Sturmian bounds for Li₂H₅¹⁰⁺ as a piece of the body-centred cubic lattice

Nuclei 1–7, of charges 1, 1, 3, 1, 1, 3, 1, are fixed at (0,2,1), (1,1,0), (1,3,0), (2,0,1), (3,1,0), (3,3,0) and (4,2,1), in units of 0.8/√3. An electron in ℝ³, at distances r₁, …, r₇ from them, has H = −½Δ − 1/r₁ − 1/r₂ − 3/r₃ − 1/r₄ − 1/r₅ − 3/r₆ − 1/r₇ in atomic units. We enclose its ground energy E.

Bounds are rounded outwards (lower ones down, upper ones up), and the ratios Mv/v up for E's lower bound and down for its upper one. Gaps and percentages of −E come from the printed bounds.

The point group Cs makes the sites within {1,7}, {2,5} and {3,6} equivalent. The table gives the distances Rᵢⱼ, the potential of the other charges Zⱼ, and ⟨H⟩ (rounded up) in each nucleus's own 1s orbital. Distances, overlaps and matrices are shown rounded, but used unrounded.
site | to 1 | to 2 | to 3 | to 4 | to 5 | to 6 | to 7 | Σ Zⱼ/Rᵢⱼ | 1s energy
1 | 0 | 0.8 | 0.8 | 1.31 | 1.53 | 1.53 | 1.85 | 8.92 | −7.12
2 | 0.8 | 0 | 0.924 | 0.8 | 0.924 | 1.31 | 1.53 | 9.78 | −7.59
3 | 0.8 | 0.924 | 0 | 1.53 | 1.31 | 0.924 | 1.53 | 7.65 | −12.0
4 | 1.31 | 0.8 | 1.53 | 0 | 0.8 | 1.53 | 1.31 | 7.95 | −6.81
Site 3 gives E ≤ −12.0, and merging all 11 units of charge gives E ≥ −60.5.

In the inner product of −½Δ + k²/2, k/rᵢ = Σₙ Pᵢₙ/n, where Pᵢₙ projects on the n² Sturmians of shell n about site i (hydrogen orbitals, all with exponent k). So H ≥ −k²/2 exactly when K = Σ ZᵢPᵢₙ/n is at most k (Birman–Schwinger). Past shell N, replacing 1/n by 1/(N+1) raises K and gives a lower bound on E, while replacing it by 0 gives an upper bound. As Σₙ Pᵢₙ = 1, either leaves a finite matrix.

For N = 1, K ≤ 5.5 + ½Σ ZᵢPᵢ₁, and that sum's nonzero eigenvalues are those of Mᵢⱼ = S(Rᵢⱼ)Zⱼ, with the overlap S(R) = (1+kR)e^(−kR). For a positive v, the top one lies between the least and greatest (Mv)ᵢ/vᵢ (Collatz–Wielandt). At k = 7.1, S(0.8) = 0.023, S(0.924) = 0.011, S(1.31) = 0.00096 and the rest are under 0.0005. Here are M, with its columns summed over equivalent sites, and a v:
M | 1,7 | 2,5 | 3,6 | 4 | v | Mv/v
1 | 1.000 | 0.023 | 0.069 | 0.001 | 1 | 1.094
2 | 0.023 | 1.011 | 0.035 | 0.023 | 1 | 1.092
3 | 0.023 | 0.012 | 3.032 | <0.001 | 1 | 3.068
4 | 0.002 | 0.046 | 0.001 | 1 | 1 | 1.049
So K ≤ 5.5 + 3.068/2 ≤ 7.1, and E ≥ −25.205.
For the upper bound, K ≥ Σ ZᵢPᵢ₁. At k = 3.55, S(0.8) = 0.224, S(0.924) = 0.161, S(1.31) = 0.055, S(1.53) = 0.028 and S(1.85) = 0.011. Here are M, with its columns summed over equivalent sites, and a v:
M | 1,7 | 2,5 | 3,6 | 4 | v | Mv/v
1 | 1.011 | 0.252 | 0.757 | 0.055 | 1 | 4.291
2 | 0.252 | 1.161 | 0.647 | 0.224 | 1 | 4.001
3 | 0.252 | 0.216 | 3.483 | 0.028 | 4 | 3.600
4 | 0.109 | 0.449 | 0.168 | 1 | 0 | –
So K reaches 3.600 ≥ 3.55, and E ≤ −6.30125.

More shells, with k tuned, give these bounds in interval arithmetic. Only functions invariant under Cs are needed, as the ground state is positive.
N | functions | tail 11/(N+1) | lower | upper | gap/(−E) | time
1 | 4 | 11/2 | −24.7 | −6.4 | 141% | 20 ms
2 | 19 | 11/3 | −16.7 | −8.8 | 61% | 20 ms
3 | 52 | 11/4 | −14.2 | −11.0 | 25% | 20 ms
4 | 110 | 11/5 | −13.6 | −12.2 | 11% | 30 ms
6 | 329 | 11/7 | −13.21 | −12.85 | 2.8% | 0.1 s
8 | 732 | 11/9 | −13.13 | −12.96 | 1.3% | 0.4 s
11 | 1804 | 11/12 | −13.092 | −13.024 | 0.52% | 3.2 s
From N = 6 to 11 the gap falls like N^−2.7. The upper bound passes site 3's −12.0 by N = 4. An uncertified Ritz calculation in 355 Gaussians gives −13.066.

A cut only misprices the weight beyond it. Here, uncertified, are the N = 11 trial state's weights ⟨Pᵢₙ⟩ in percent, the Gaussians' ⟨1/rᵢ⟩ = −∂E/∂Zᵢ, and the same derivative of the N = 2 lower bound.
site | n=1 | 2 | 3 | 4 | 5 | 6 | 7 | n>7 | ⟨1/rᵢ⟩ | at N=2
1 | 2.0 | 11.6 | 27.5 | 27.4 | 14.2 | 6.6 | 2.9 | 7.8 | 0.971 | 1.80
2 | 2.8 | 13.9 | 31.4 | 29.1 | 10.4 | 3.9 | 2.2 | 6.3 | 1.04 | 1.79
3 | 39.3 | 25.0 | 18.9 | 10.3 | 2.6 | 1.4 | 0.6 | 1.9 | 2.10 | 3.58
4 | 0.3 | 2.4 | 11.0 | 26.0 | 29.9 | 14.1 | 4.3 | 12.0 | 0.728 | 1.76
So ⟨−½Δ⟩ ≈ −13.07 + 2×0.971 + 2×1.04 + 6×2.10 + 0.728 ≈ 4.3. Cutting only some sites from 8 shells to 2 drops the lower bound from −13.13 to −13.74 for {1,7} (4.7% of −E), −13.74 for {3,6} (4.7%), −13.68 for {2,5} (4.2%) and −13.59 for {4} (3.5%).

Changing the charge of {3,6}, at N = 8:
charge | E
0.75 | [−5.9925, −5.9843]
1.5 | [−7.814, −7.797]
2.25 | [−10.187, −10.128]
3 | [−13.13, −12.96]
3.75 | [−16.59, −16.23]
4.5 | [−20.57, −19.88]
E is concave in it, with slope −2⟨1/r₃⟩. So the chords from 3 to 2.25 and 3.75 prove 1.8 ≤ ⟨1/r₃⟩ ≤ 2.42.